Onsager's bound for 43 line charges in a round harmonic trap

43 classical line charges (or point vortices) move in a plane: 20 of kind A (charge q = 1, stiffness s = 1), 15 of kind B (charge q = 1, stiffness s = 2) and 8 of kind C (charge q = 1, stiffness s = 8). A pair at distance r has the energy −qq′ ln r, and the trap gives each particle qsρ²/2, where ρ is its distance from the centre. Enclose the lowest energy E₀.

Bounds are rounded outwards (lower ones down, upper ones up). Percentage gaps come from the printed bounds.

Onsager's idea is to smear each charge over a disc of radius a. By Newton's theorem that can only lower the repulsions, and it adds the self-energy q²(1/8 − ½ ln a). The result is a charged fluid, whose energy is convex in its density, so it can't lie below the fluid's equilibrium.

The fluid. A layer that encloses the charge y balances at ρ² = y/s, and adds (y/2)(1 − ln(y/s)) per unit charge, whose integral is y²(3/8 − ¼ ln(y/s)). Stiffer kinds lie inside, with empty gaps between them.
kind | y | ρ | energy
C | 0 to 8 | 0 to 1 | 24.000
B | 8 to 23 | 2 to 3.391 | −126.445
A | 23 to 43 | 4.796 to 6.557 | −828.946
The total is −931.391.

Smearing also raises a particle's trap energy by (1/4)qsa². The two costs are least at a² = q/s, when the disc has the fluid's density, and then total q²(3/8 − ½ ln a). The table uses the unrounded a.
kind | a | cost each | cost in all
A | 1 | 0.375 | 7.500
B | 0.7071 | 0.54829 | 8.224
C | 0.3536 | 0.89486 | 7.159
Subtracting 22.883 gives E₀ ≥ −954.274.

The best of 300 numerical descents gives −954.274 ≤ E₀ ≤ −953.953. Its particles lie at these ρ:
kind | fluid | crystal | 2a | median distance to the nearest particle of any kind
A | 4.80–6.56 | 20 at 5.70 | 2.00 | 1.78
B | 2.00–3.39 | 15 at 2.74 | 1.41 | 1.14
C | 0.00–1.00 | 1 at 0.00, 7 at 0.71 | 0.71 | 0.61

Overlapping discs account for 22.3% of the gap (uncertified, from unrounded values): 20 AA pairs within 2.00, the closest at 1.78 (2.9%); 15 BB pairs within 1.41, the closest at 1.14 (17.3%) and 9 CC pairs within 0.71, the closest at 0.61 (2.1%). The rest is the smeared crystal's energy above the fluid's. Relative to Σq² = 43, the gap is 0.75%. Other shapes, each at its best size, do no better:
smearing | lower bound | gap
hollow rings | −956.35 | 5.6%
Gaussian clouds | −955.11 | 2.7%
discs of one radius, 0.614 | −958.00 | 9.4%